Proving the ground-state spin of a linear bridge between formally e_g¹ and e_g² ions as the hopping varies

The cluster has five orbitals and five electrons, with model parameters in eV:
- ion A: orbitals z² and x²−y² at ε = 1.8, with z² raised by 1; U = 4, J = 0.6
- ligand L: orbital z at ε = 0; no interaction
- ion B: orbitals z² and x²−y² at ε = −3.3, with z² raised by 1; U = 4, J = 0.6
Each atom has Σ εᵢnᵢ + U Σ nᵢ↑nᵢ↓, plus Kanamori's (U − 5J/2)nᵢnⱼ − 2J Sᵢ·Sⱼ + J(c†ᵢ↑c†ᵢ↓cⱼ↓cⱼ↑ + h.c.) for each pair of its orbitals. The hopping −t Σσ (c†ᵢσ cⱼσ + h.c.) has t = 1.5 for A(z²)–L(z) and B(z²)–L(z).

Let H(λ) be this Hamiltonian with every hopping multiplied by λ. E(S) is the finite model's lowest energy with five electrons and total spin S. Which spin is lowest at each point of 1 ≤ λ ≤ 1.6?

Lower bounds are rounded down (after a tiny safety margin that can shift even round values), intervals where the spin is proved are rounded inwards, and those that contain a crossing outwards. Percentages come from the printed intervals.

Values on a grid prove nothing in between, but each E is a minimum of functions linear in λ, and so is concave. It therefore lies above the chord through any two lower bounds, between their points, and below the straight line ⟨H(λ)⟩ of any one trial state, whose slope is that state's hopping energy per unit λ. The lower bounds below come from verified Cholesky factorizations (the numbers of multiplets are 75 for S = 1/2 and 24 for S = 3/2; 0.06 s in all), and the lines from the lowest state at each point, rounded upwards.

λ | E(1/2) ≥ | line above E(1/2) | E(3/2) ≥ | line above E(3/2) | other spins ≥
1 | −2.7985 | −0.6332 − 2.1651λ | −2.8182 | −0.5913 − 2.2267λ | 3.3999
1.04 | −2.9019 | 0.2771 − 3.0566λ | −2.9085 | −0.5282 − 2.2886λ | 3.3999
1.1 | −3.0875 | 0.3547 − 3.1291λ | −3.0485 | −0.4326 − 2.3779λ | 3.3999
1.6 | −4.7677 | 0.904 − 3.5447λ | −4.3975 | 0.3666 − 2.9774λ | 3.3999

The lines above E(1/2) from λ = 1.1 and 1.6 meet at λ ≈ 1.321704, at a height of −3.7810. The nearest rival chord, under E(3/2), is at −3.6467 there and clears both ends too, so S = 1/2 on that whole interval. Between λ = 1.04 and 1.1, the chord under E(1/2) minus the line −0.5282 − 2.2886λ above E(3/2) goes from 0.006444 to −0.04184, which gives S = 3/2 from 1.04 up to 1.0480. Between λ = 1.1 and 1.04, the chord under E(3/2) minus the line 0.3547 − 3.1291λ above E(1/2) goes from 0.03881 to −0.008936, which gives S = 1/2 from 1.1 down to 1.052. The points were chosen one at a time, each near the middle of a long stretch that was still open. Using every interval's chords and the lines from its two ends, they decide this much:

point added | proved | share of the range left open
1 and 1.6 | S = 3/2 on (1, 1.018); S = 1/2 on (1.195, 1.6) | 30%
1.1 | S = 3/2 on (1, 1.029); S = 1/2 on (1.054, 1.6) | 4.2%
1.04 | S = 3/2 on (1, 1.048); S = 1/2 on (1.0494, 1.6) | 0.23%

The quartet and the doublet cross somewhere in 1.0480 ≤ λ ≤ 1.0494. At λ = 1.04 their lines' slopes are −2.2886 and −3.0566, so raising λ favours the doublet.